Driven Jaynes–Cummings model with a Stark term: seventh level of a sector

A doublet (σz = ±1, σ₊ = σ₋† = |↑⟩⟨↓|) couples to an untruncated oscillator a. In units of a's quantum,
H = a†a + 2.5σz − 0.25σz a†a + 0.4(aσ₊ + a†σ₋) + 1.5(σ₊ + σ₋).
Enclose the seventh-lowest eigenvalue E among the states that H connects to |0,↓⟩ (no quanta).

Bounds are rounded outwards (lower ones down, upper ones up). Gaps come from the printed numbers.

aσ₊ annihilates |0,↓⟩, and σ₊ and a†σ₋ alternately generate |0,↓⟩, |0,↑⟩, |1,↓⟩, |1,↑⟩, |2,↓⟩, …. In this chain d(n) = ⟨n|H|n⟩ and β(n) = ⟨n−1|H|n⟩², counting sites from 0.
|j,↓⟩: d(2j) = j − 2.5 + 0.25j = 1.25j − 2.5, β(2j) = 0.16j.
|j,↑⟩: d(2j+1) = j + 2.5 − 0.25j = 0.75j + 2.5, β(2j+1) = 2.25.
Thus d = −2.5, 2.5, −1.25, 3.25, 0, 4, 1.25, 4.75, … and β = 0, 2.25, 0.16, 2.25, 0.32, 2.25, 0.48, 2.25, ….

For any weight q > 0, a link can lower the energy by at most qψ(n)² + (β/q)ψ(n−1)², by a completed square. So H ≥ diag R, with R(n) = d(n) − q(n) − β(n+1)/q(n+1) and q(0) = 0. For the tail, q(2j) = 0.125j and q(2j+1) = 2 give
R(2j) = 1.25j − 2.5 − 0.125j − 1.125 = 1.125j − 3.625,
R(2j+1) = 0.75j + 2.5 − 2 − 1.28 = 0.75j − 0.78.
Beyond site 12, R(n) ≥ R(13) = 3.72 ≥ x = 2.93, so there the pivots of H − x, eliminated inwards by p(n) = d(n) − x − β(n+1)/p(n+1), are at least q(n). From q(13) = 2, rounding down:
p(12): 2.07 − 2.25/2 → 0.945
p(11): 3.32 − 0.96/0.945 → 2.304
p(10): 0.82 − 2.25/2.304 → −0.157
p(9): 2.57 + 0.8/0.157 → 7.665
p(8): −0.43 − 2.25/7.665 → −0.724
p(7): 1.82 + 0.64/0.724 → 2.703
p(6): −1.68 − 2.25/2.703 → −2.513
p(5): 1.07 + 0.48/2.513 → 1.261
p(4): −2.93 − 2.25/1.261 → −4.715
p(3): 0.32 + 0.32/4.715 → 0.387
p(2): −4.18 − 2.25/0.387 → −9.994
p(1): −0.43 + 0.16/9.994 → −0.414
p(0): −5.43 + 2.25/0.414 → 0.004
With six negative pivots, Sylvester's law of inertia allows at most six levels below x, so E ≥ 2.93.

Cutting the chain after site 12 can only raise each level (Ritz). At x = 2.932, rounding up:
p(12): 2.068 → 2.068
p(11): 3.318 − 0.96/2.068 → 2.854
p(10): 0.818 − 2.25/2.854 → 0.03
p(9): 2.568 − 0.8/0.03 → −24.098
p(8): −0.432 + 2.25/24.098 → −0.338
p(7): 1.818 + 0.64/0.338 → 3.712
p(6): −1.682 − 2.25/3.712 → −2.288
p(5): 1.068 + 0.48/2.288 → 1.278
p(4): −2.932 − 2.25/1.278 → −4.692
p(3): 0.318 + 0.32/4.692 → 0.387
p(2): −4.182 − 2.25/0.387 → −9.995
p(1): −0.432 + 0.16/9.995 → −0.415
p(0): −5.432 + 2.25/0.415 → −0.01
Seven are negative, so E < 2.932.

Likewise, with more digits and enough sites to converge, for levels 1 to 8:
level | uncoupled | lower | upper
1 | −2.5 | −2.9245 | −2.9244
2 | −1.25 | −1.7452 | −1.7451
3 | 0 | −0.5776 | −0.5775
4 | 1.25 | 0.5763 | 0.5764
5 | 2.5 | 1.7138 | 1.7139
6 | 2.5 | 2.8321 | 2.8322
7 | 3.25 | 2.9303 | 2.9304
8 | 3.75 | 3.7490 | 3.7491
Levels 6 and 7 stay at least 0.0981 apart.

Levels 6 to 8 have the mean spacing D ≈ 0.458. Each row is a separate certificate, whose pivots keep more digits than the worked ones.
last site kept | lower (pivots) | upper (chain cut there) | gap/D | time
6 | 0.87 (tail) | 4.66 | 8.3 | 4 ms
7 | 0.87 (tail) | 4.57 | 8.1 | 3 ms
9 | 2.00 (tail) | 3.75 | 3.8 | 3 ms
11 | 2.9303 | 2.9377 | 0.016 | 3 ms
13 | 2.9303609 | 2.9303629 | 4.4e-6 | 3 ms
15 | 2.930362363 | 2.930362396 | 7.2e-8 | 4 ms
(tail): set by the least R further out.

The uncertified eigenvector's largest weights are 90.7% on |0,↑⟩, 6.9% on |0,↓⟩ and 2.2% on |1,↑⟩, with ⟨a†a⟩ ≈ 0.0254 and ⟨σz⟩ ≈ 0.858.